Young-diagram inequalities for the SU(4) chain of linked pentagons

For each n ∈ ℤ, the sites aₙ, bₙ, cₙ, dₙ and fₙ have four states (colours), P swaps two sites, and

H = Σₙ [2 [P(aₙ, bₙ) + P(bₙ, dₙ) + P(dₙ, fₙ) + P(aₙ, cₙ) + P(cₙ, fₙ)] − 3 P(fₙ, aₙ₊₁)].

Bound the ground-state energy per cell, e, in exact rationals.

Bounds and percentage ranges are rounded outwards (lower ends down, upper ends up), but values after ≈ are rounded to the nearest. The gap and percentages come from the printed bounds.

Averaged over n, let x = ⟨P(aₙ, bₙ) + P(dₙ, fₙ)⟩/2, y = ⟨P(bₙ, dₙ)⟩, z = ⟨P(aₙ, cₙ) + P(cₙ, fₙ)⟩/2 and u = ⟨P(fₙ, aₙ₊₁)⟩, so that e = 4x + 2y + 4z − 3u. A block here is two groups of sites, with one coupling inside each and one between them. The sum P(A) of all swaps in a group equals Σ(column − row) over the boxes of its Young diagram, which has at most four rows and is written by row lengths. The swaps across are P(A; B) = P(A ∪ B) − P(A) − P(B), and α⊗β → γ gives the diagrams of A, B and A ∪ B. A block's lowest level, averaged over its images under the lattice's symmetries, is a linear inequality on the means, and a linear program combines these.

Single bonds give x ≥ −1, y ≥ −1, z ≥ −1 and u ≤ 1, so e ≥ −4 − 2 − 4 − 3 = −13. Such blocks of three, four, five or six gain nothing in x, y, z and u alone.

Bring in the uncoupled p = ⟨P(aₙ, dₙ) + P(bₙ, fₙ)⟩/2, which must cancel in the end:
- 2P(a₁, d₁; b₁) − P(a₁, d₁) is least for [11]⊗[1] → [111], at 2(−3 + 1) − (−1) = −3, tied with [2]⊗[1] → [21], so 2x + 2y − p ≥ −3.
- P(b₁, c₁, d₁; a₁, f₁) is least for [21]⊗[11] → [2111], at −5 − 0 + 1 = −4, so x + z + p ≥ −2.
Then e = x + (2x + 2y − p) + (x + z + p) + 3z − 3u ≥ −1 − 3 − 2 − 3 − 3 = −12. An optimal point is x = −1, y = −1/2, z = −1, u = 1, p = 0.

Bring in the uncoupled q = ⟨P(bₙ, cₙ) + P(cₙ, dₙ)⟩/2 and r = ⟨P(aₙ, fₙ)⟩, which must cancel in the end:
- P(a₁, b₁, c₁, d₁, f₁) is least in [2111], at −1 − 2 − 3 + 1 = −5, so 2x + y + 2z + 2p + 2q + r ≥ −5.
- 2P(b₁, c₁; a₁) − P(b₁, c₁) is least for [11]⊗[1] → [111], at 2(−3 + 1) − (−1) = −3, tied with [2]⊗[1] → [21], so 2x + 2z − q ≥ −3.
- 2P(a₁, f₁; c₁) − P(a₁, f₁) is least for [11]⊗[1] → [111], at 2(−3 + 1) − (−1) = −3, tied with [2]⊗[1] → [21], so 4z − r ≥ −3.
Then e = (2/5)(2x + y + 2z + 2p + 2q + r) + (4/5)(2x + 2y − p) + (4/5)(2x + 2z − q) + (2/5)(4z − r) − 3u ≥ −2 − 12/5 − 12/5 − 6/5 − 3 = −11. An optimal point is x = −4/5, y = −4/5, z = −4/5, u = 1, p = −1/5, q = −1/5, r = −1/5.

All two-group blocks of up to six among seven consecutive sites (ordered a₁, b₁, c₁, d₁, f₁, a₂, …), with 18 unknowns, stay at −11. The uncoupled p, q and r were picked with hindsight, by trying subsets of the means in this program's certificate.

From above, take products of antisymmetrized blocks. A swap is −1 inside one, and between blocks its mean is the chance of equal colours. Periods of 1 and 2 cells were searched.
- Single sites, repeated every cell: give colour 1 to a₁, f₁, colour 2 to b₁, c₁ and colour 3 to d₁. Then x = 0, y = 0, z = 0 and u = 1, so e ≤ −3.
- Pairs, repeated every two cells: antisymmetrize a₁b₁ in colours {1, 2}, d₁f₁ in colours {1, 3}, a₂b₂ in colours {1, 3} and d₂f₂ in colours {1, 2}; give colour 4 to c₁, c₂. Then x = −1, y = 1/4, z = 0 and u = 1/2, so e ≤ −5.
- Up to four sites, repeated every two cells: antisymmetrize a₁b₁c₁ in colours {1, 2, 3}, d₁f₁ in colours {1, 4}, a₂b₂ in colours {1, 4} and c₂d₂f₂ in colours {1, 2, 3}. Then x = −1, y = 1/6, z = (−2×1 + 2×1/6)/4 = −5/12 and u = (1/2 + 1/3)/2 = 5/12, so e ≤ −79/12 ≈ −6.5833.

Numerically, weighted clusters of 8 sites certify e ≥ −9.582 (0.7 s for the best cluster tried), and a matrix-product state of bond dimension 32 certifies e ≤ −9.018 (3 s). The gap between the rational bounds −11 and −79/12 is 4.42, about 41% of the best upper bound's depth below the infinite-temperature energy of 1.75. By the numerical bounds, the rational lower bound's own error is 32 to 45% of that gap.

The matrix-product state has x = −0.828, y = −0.609, z = −0.564, u = 0.744, p = −0.067, q = −0.896 and r = 0.590 (uncertified). Its excess over −11, which includes its own error, is the sum of each inequality's slack times its multiplier:

inequality | slack | multiplier | product
2x + y + 2z + 2p + 2q + r ≥ −5 | 0.271 | 2/5 | 0.108
2x + 2y − p ≥ −3 | 0.193 | 4/5 | 0.154
2x + 2z − q ≥ −3 | 1.112 | 4/5 | 0.890
4z − r ≥ −3 | 0.154 | 2/5 | 0.062
u ≤ 1 | 0.256 | 3 | 0.768

These products, from the rounded means, add up to 1.982.